Charge transfer with three strictly correlated electrons on 10 sites of a square lattice

A finite lattice model has three electrons, at most two per site. The sites are A (2,0), B (3,0), C (1,1), D (2,1), E (3,1), F (0,2), G (1,2), H (0,3), J (1,3), K (1,4):

      A B
    C D E
  F G
  H J
    K

The gate-screened pair energy 120(1/r − 1/√(r² + 9)) is rounded to w = 82, 49, 27, 22, 13, 12, 10, 8, 6, 5, 5 at squared distances r² = 1, 2, 4, 5, 8, 9, 10, 13, 17, 18, 20. A pair on one site has w = 160. For 0 ≤ x ≤ 0.6 the mean occupations are ρ = A 0.2, B x, C 0.5, D 0.6 − x, E 0.2, F 0.3, G 0.7 − x, H 0.2, J 0.3, K x. A plan is a mixture of configurations (lists of occupied sites) with these means, and V(x) is the least mean repulsion of any plan.

The pair energies are
    A   B   C   D   E   F   G   H   J   K
A 160  82  49  82  49  13  22   8  10   6
B     160  22  49  82   8  13   5   8   5
C         160  82  27  49  82  22  27  12
D             160  82  22  49  13  22  10
E                 160  10  22   8  13   8
F                     160  82  82  49  22
G                         160  49  82  27
H                             160  82  49
J                                 160  82
K                                     160

Lower bounds. For a potential u on the sites, let c be the least of repulsion minus summed u over the 210 configurations. Averaging over a plan gives V(x) ≥ c + Σ u_i ρ_i(x), a line of slope u_B + u_K − u_D − u_G. Each u below is optimal at the stated x, and a configuration that attains c is in brackets.
1. At x = 0, u = (58, 25, 109, 103, 39, 67, 112, 25, 48, 0) has c = 86 − 215 = −129 (ACJ) and Σuρ = 253.6 − 190x, so V ≥ 124.6 − 190x.
2. At x = 0.6, u = (13, 4, 7, 22, 12, 0, 13, 22, 30, 12) has c = 41 − 25 = 16 (AFK) and Σuρ = 44.2 − 19x, so V ≥ 60.2 − 19x.
3. Lines 1 and 2 cross at x ≈ 0.38, where u = (24, 12, 65, 55, 22, 53, 85, 24, 34, 0) has c = 79 − 133 = −54 (AGH) and Σuρ = 165.1 − 128x, so V ≥ 111.1 − 128x.
4. Lines 1 and 3 cross at x ≈ 0.22, where u = (54, 25, 88, 86, 32, 63, 97, 25, 41, 0) has c = 86 − 183 = −97 (ACJ) and Σuρ = 216.9 − 158x, so V ≥ 119.9 − 158x.
5. Lines 2 and 3 cross at x ≈ 0.47, where u = (23, 13, 46, 36, 22, 51, 65, 22, 31, 0) has c = 72 − 105 = −33 (AFJ) and Σuρ = 128.1 − 88x, so V ≥ 95.1 − 88x.
6. Lines 1 and 4 cross at x ≈ 0.15, where u = (54, 25, 96, 90, 35, 67, 108, 25, 48, 0) has c = 86 − 198 = −112 (ACJ) and Σuρ = 234.9 − 173x, so V ≥ 122.9 − 173x.
7. Lines 3 and 4 cross at x ≈ 0.29, where u = (54, 25, 86, 86, 32, 61, 93, 25, 39, 0) has c = 86 − 179 = −93 (ACJ) and Σuρ = 211.9 − 154x, so V ≥ 118.9 − 154x.
8. Lines 2 and 5 cross at x ≈ 0.51, where u = (9, 0, 15, 22, 8, 8, 21, 26, 34, 16) has c = 41 − 33 = 8 (AFK) and Σuρ = 56.6 − 27x, so V ≥ 64.6 − 27x.

Upper bounds. At both ends, and wherever the highest line changes, a plan attains it:
x = 0: 0.3 DFG + 0.2 ACJ + 0.2 CEG + 0.2 DGH + 0.1 CDJ costs 0.3·153 + 0.2·86 + 0.2·131 + 0.2·111 + 0.1·131 = 124.6.
Lines 1 and 6, x = 1.7/17 = 0.1: 0.2 ACJ + 0.2 DFG + 0.2 DGH + 0.1 BCG + 0.1 CEF + 0.1 CEJ + 0.1 DGK costs 0.2·86 + 0.2·153 + 0.2·111 + 0.1·117 + 0.1·86 + 0.1·67 + 0.1·86 = 105.6.
Lines 6 and 4, x = 3/15 = 0.2: 0.2 BCJ + 0.2 CEF + 0.2 DGH + 0.2 DGK + 0.1 ACJ + 0.1 AFG costs 0.2·57 + 0.2·86 + 0.2·111 + 0.2·86 + 0.1·86 + 0.1·117 = 88.3.
Lines 4 and 7, x = 1/4 = 0.25: 0.25 DGK + 0.2 BCJ + 0.2 CEF + 0.15 AGH + 0.05 ACJ + 0.05 BCF + 0.05 DFJ + 0.05 DGH costs 0.25·86 + 0.2·57 + 0.2·86 + 0.15·79 + 0.05·86 + 0.05·79 + 0.05·93 + 0.05·111 = 80.4.
Lines 7 and 3, x = 7.8/26 = 0.3: 0.3 BCJ + 0.2 AGH + 0.2 CEF + 0.2 DGK + 0.1 DFK costs 0.3·57 + 0.2·79 + 0.2·86 + 0.2·86 + 0.1·54 = 72.7.
Lines 3 and 5, x = 16/40 = 0.4: 0.3 BCJ + 0.2 AGK + 0.2 DFK + 0.1 BGH + 0.1 CEF + 0.1 CEH costs 0.3·57 + 0.2·55 + 0.2·54 + 0.1·67 + 0.1·86 + 0.1·57 = 59.9.
Lines 5 and 8, x = 30.5/61 = 0.5: 0.3 BCJ + 0.2 AFK + 0.2 BGK + 0.2 CEH + 0.1 DFK costs 0.3·57 + 0.2·41 + 0.2·45 + 0.2·57 + 0.1·54 = 51.1.
Lines 8 and 2, x = 4.4/8 = 0.55: 0.3 BCJ + 0.2 AFK + 0.15 BGK + 0.1 BCH + 0.1 EFK + 0.05 CEH + 0.05 CEK + 0.05 DHK costs 0.3·57 + 0.2·41 + 0.15·45 + 0.1·49 + 0.1·40 + 0.05·57 + 0.05·47 + 0.05·72 = 49.75.
x = 0.6: 0.3 BCJ + 0.2 EFK + 0.1 AFK + 0.1 AHK + 0.1 BCH + 0.1 BCK + 0.1 BGK costs 0.3·57 + 0.2·40 + 0.1·41 + 0.1·63 + 0.1·49 + 0.1·39 + 0.1·45 = 48.8.
Mixing neighbouring plans attains it in between, so V is exact throughout. Its greatest sag below its end-to-end chord is 14.17, and relative to that the largest gap was 70% with 2 lines, 19% with 3 or 4, 5.6% with 5 and 2.5% with 6 or 7.

At a kink two potentials are optimal, so their difference stops a combination of counts n from fluctuating:
x | slope | in every optimal plan
0.1 | −190 → −173 | 13n(CD) + 4n(AEG) = 17
0.2 | −173 → −158 | 11n(G) + 8n(C) + 7n(J) + 4n(DF) + 3n(E) = 15, and also n(EGJ) = 1
0.25 | −158 → −154 | 2n(G) + n(CFJ) = 2
0.3 | −154 → −128 | 8n(K) + 7n(H) + 3n(J) − 2n(E) − 5n(B) − 13n(C) − 22n(A) − 23n(D) = −15, and also n(ACD) = 1
0.4 | −128 → −88 | 20n(B) + 19n(EK) + 18n(A) + 17n(FH) + 16n(J) − n(G) = 36, and also n(BEK) = 1
0.5 | −88 → −27 | 30n(K) + 18n(H) + 17n(J) + n(B) − 17n(C) − 29n(F) − 30n(G) = 1, and also n(CK) = 1
0.55 | −27 → −19 | 3n(ABE) + 2n(D) + n(HJK) = 4, and also n(CDFG) = 1
For any bias b between −88 and −27, V(x) − bx is least at x = 0.5.